Local energies for Rydberg atoms with blockade on a graph of seven sites and 13 bonds

The bonds ⟨ij⟩ are 1–2, 1–3, 1–4, 1–5, 2–3, 2–5, 2–6, 3–4, 3–6, 4–5, 4–6, 5–6, 6–7. Each atom is 0 or 1 (excited, at energy δ), and bonded atoms are never both excited. Each allowed flip has amplitude −g. Enclose the lowest eigenvalue E₀ for
  (a) g = 1; δ = −3
  (b) g = 1 on site 1 and 2 elsewhere; δ = −4 on site 7 and −6 elsewhere
  (c) g = 1 on sites 1, 7 and 3 elsewhere; δ = 2 on site 1, −1 on site 6 and 1 elsewhere

Bounds are rounded outwards (lower ones down, upper ones up). Percentages come from the rounded numbers as printed.

(a) No off-diagonal element is positive, so by Perron–Frobenius some ground state is nonnegative and has every symmetry. Up to the site permutations (2 3 4 5) and (2 4), the amplitudes (with their weights) are ψ₁ on 0000000 (1), ψ₂ on 1000000 (1), ψ₃ on 0100000 (4), ψ₄ on 0000010 (1), ψ₅ on 0000001 (1), ψ₆ on 1000010 (1), ψ₇ on 1000001 (1), ψ₈ on 0101000 (2), ψ₉ on 0100001 (4), ψ₁₀ on 0101001 (2). The weight w counts the configurations that share an amplitude. H is symmetric for the squared norm Σ wψ², and ⟨H⟩ = Σ wψ(Hψ)/Σ wψ². On the amplitudes, H acts as
  (Hψ)₁ = −ψ₂ − 4ψ₃ − ψ₄ − ψ₅
  (Hψ)₂ = −ψ₁ − 3ψ₂ − ψ₆ − ψ₇
  (Hψ)₃ = −ψ₁ − 3ψ₃ − ψ₈ − ψ₉
  (Hψ)₄ = −ψ₁ − 3ψ₄ − ψ₆
  (Hψ)₅ = −ψ₁ − 3ψ₅ − ψ₇ − 4ψ₉
  (Hψ)₆ = −ψ₂ − ψ₄ − 6ψ₆
  (Hψ)₇ = −ψ₂ − ψ₅ − 6ψ₇
  (Hψ)₈ = −2ψ₃ − 6ψ₈ − ψ₁₀
  (Hψ)₉ = −ψ₃ − ψ₅ − 6ψ₉ − ψ₁₀
  (Hψ)₁₀ = −ψ₈ − 2ψ₉ − 9ψ₁₀
The row sums are −7, −6, −6, −5, −9, −8, −8, −9, −9, −12, so E₀ ≥ −12 (Gershgorin).

For any positive ψ, the lowest level is a weighted average of the entry-by-entry ratios Hψ/ψ, as the overlap of ψ with that nonnegative ground state shows. So the least ratio is a lower bound (Barta), while ⟨H⟩ is an upper bound. ψ = (1, 1, 1, 1, 2, 1, 1, 2, 2, 5) gives Hψ = (−8, −6, −8, −5, −16, −8, −9, −19, −20, −51), with ratios −8, −6, −8, −5, −8, −8, −9, −9.5, −10, −10.2. The least gives E₀ ≥ −51/5 = −10.2, and ⟨H⟩ = (−8 − 6 − 32 − 5 − 32 − 8 − 9 − 76 − 160 − 510)/(1 + 1 + 4 + 1 + 4 + 1 + 1 + 8 + 16 + 50) = −282/29 ≤ −9.7241.

ψ = (1, 1, 1, 1, 2, 1, 1, 3, 3, 9) gives Hψ = (−8, −6, −10, −5, −20, −8, −9, −29, −30, −90), with ratios of about −8, −6, −10, −5, −10, −8, −9, −9.67, −10, −10. The least gives E₀ ≥ −10, and ⟨H⟩ = (−8 − 6 − 40 − 5 − 40 − 8 − 9 − 174 − 360 − 1620)/(1 + 1 + 4 + 1 + 4 + 1 + 1 + 18 + 36 + 162) = −2270/229 ≤ −9.9126.

Hence −10 ≤ E₀ ≤ −9.9126, a gap of 9.6% of the trial energy's depth below the best unsymmetrized configuration (at −9). Numerically (uncertified) E₀ ≈ −9.9625, so the upper bound has 57% of the slack.

(b) Now
  (Hψ)₁ = −ψ₂ − 8ψ₃ − 2ψ₄ − 2ψ₅
  (Hψ)₂ = −ψ₁ − 6ψ₂ − 2ψ₆ − 2ψ₇
  (Hψ)₃ = −2ψ₁ − 6ψ₃ − 2ψ₈ − 2ψ₉
  (Hψ)₄ = −2ψ₁ − 6ψ₄ − ψ₆
  (Hψ)₅ = −2ψ₁ − 4ψ₅ − ψ₇ − 8ψ₉
  (Hψ)₆ = −2ψ₂ − ψ₄ − 12ψ₆
  (Hψ)₇ = −2ψ₂ − ψ₅ − 10ψ₇
  (Hψ)₈ = −4ψ₃ − 12ψ₈ − 2ψ₁₀
  (Hψ)₉ = −2ψ₃ − 2ψ₅ − 10ψ₉ − 2ψ₁₀
  (Hψ)₁₀ = −2ψ₈ − 4ψ₉ − 16ψ₁₀
The row sums are −13, −11, −12, −9, −15, −15, −13, −18, −16, −22, so E₀ ≥ −22.

ψ = (1, 1, 1, 1, 2, 1, 1, 3, 2, 5) gives Hψ = (−15, −11, −18, −9, −27, −15, −14, −50, −36, −94), with ratios of about −15, −11, −18, −9, −13.5, −15, −14, −16.67, −18, −18.8. The least gives E₀ ≥ −94/5 = −18.8, and ⟨H⟩ = (−15 − 11 − 72 − 9 − 54 − 15 − 14 − 300 − 288 − 940)/(1 + 1 + 4 + 1 + 4 + 1 + 1 + 18 + 16 + 50) = −1718/97 ≤ −17.7113.

ψ = (3, 1, 4, 1, 5, 1, 1, 9, 7, 20) gives Hψ = (−45, −13, −62, −13, −83, −15, −17, −164, −128, −366), with ratios of about −15, −13, −15.5, −13, −16.6, −15, −17, −18.22, −18.29, −18.3. The least gives E₀ ≥ −183/10 = −18.3, and ⟨H⟩ = (−135 − 13 − 992 − 13 − 415 − 15 − 17 − 2952 − 3584 − 14640)/(9 + 1 + 64 + 1 + 25 + 1 + 1 + 162 + 196 + 800) = −1898/105 ≤ −18.0761.

Hence −18.3 ≤ E₀ ≤ −18.0761, a gap of 11% of the trial energy's depth below the best unsymmetrized configuration (at −16). Numerically E₀ ≈ −18.1413, so the lower bound has 71% of the slack.

(c) Now
  (Hψ)₁ = −ψ₂ − 12ψ₃ − 3ψ₄ − ψ₅
  (Hψ)₂ = −ψ₁ + 2ψ₂ − 3ψ₆ − ψ₇
  (Hψ)₃ = −3ψ₁ + ψ₃ − 3ψ₈ − ψ₉
  (Hψ)₄ = −3ψ₁ − ψ₄ − ψ₆
  (Hψ)₅ = −ψ₁ + ψ₅ − ψ₇ − 12ψ₉
  (Hψ)₆ = −3ψ₂ − ψ₄ + ψ₆
  (Hψ)₇ = −ψ₂ − ψ₅ + 3ψ₇
  (Hψ)₈ = −6ψ₃ + 2ψ₈ − ψ₁₀
  (Hψ)₉ = −ψ₃ − 3ψ₅ + 2ψ₉ − 3ψ₁₀
  (Hψ)₁₀ = −ψ₈ − 6ψ₉ + 3ψ₁₀
The row sums are −17, −3, −6, −5, −13, −3, 1, −5, −5, −4, so E₀ ≥ −17.

ψ = (6, 1, 3, 3, 4, 1, 1, 2, 2, 2) gives Hψ = (−50, −8, −23, −22, −27, −5, −2, −16, −17, −8), with ratios of about −8.33, −8, −7.67, −7.33, −6.75, −5, −2, −8, −8.5, −4. The least gives E₀ ≥ −17/2 = −8.5, and ⟨H⟩ = (−300 − 8 − 276 − 66 − 108 − 5 − 2 − 64 − 136 − 32)/(36 + 1 + 36 + 9 + 16 + 1 + 1 + 8 + 16 + 8) = −997/132 ≤ −7.5530.

ψ = (13, 2, 6, 6, 6, 2, 1, 4, 3, 2) gives Hψ = (−98, −16, −48, −47, −44, −10, −5, −30, −24, −16), with ratios of about −7.54, −8, −8, −7.83, −7.33, −5, −5, −7.5, −8, −8. The least gives E₀ ≥ −8, and ⟨H⟩ = (−1274 − 32 − 1152 − 282 − 264 − 20 − 5 − 240 − 288 − 64)/(169 + 4 + 144 + 36 + 36 + 4 + 1 + 32 + 36 + 8) = −3621/470 ≤ −7.7042.

Hence −8 ≤ E₀ ≤ −7.7042, a gap of 4.4% of the trial energy's depth below the best unsymmetrized configuration (at −1). Numerically E₀ ≈ −7.7184, so the lower bound has 95% of the slack.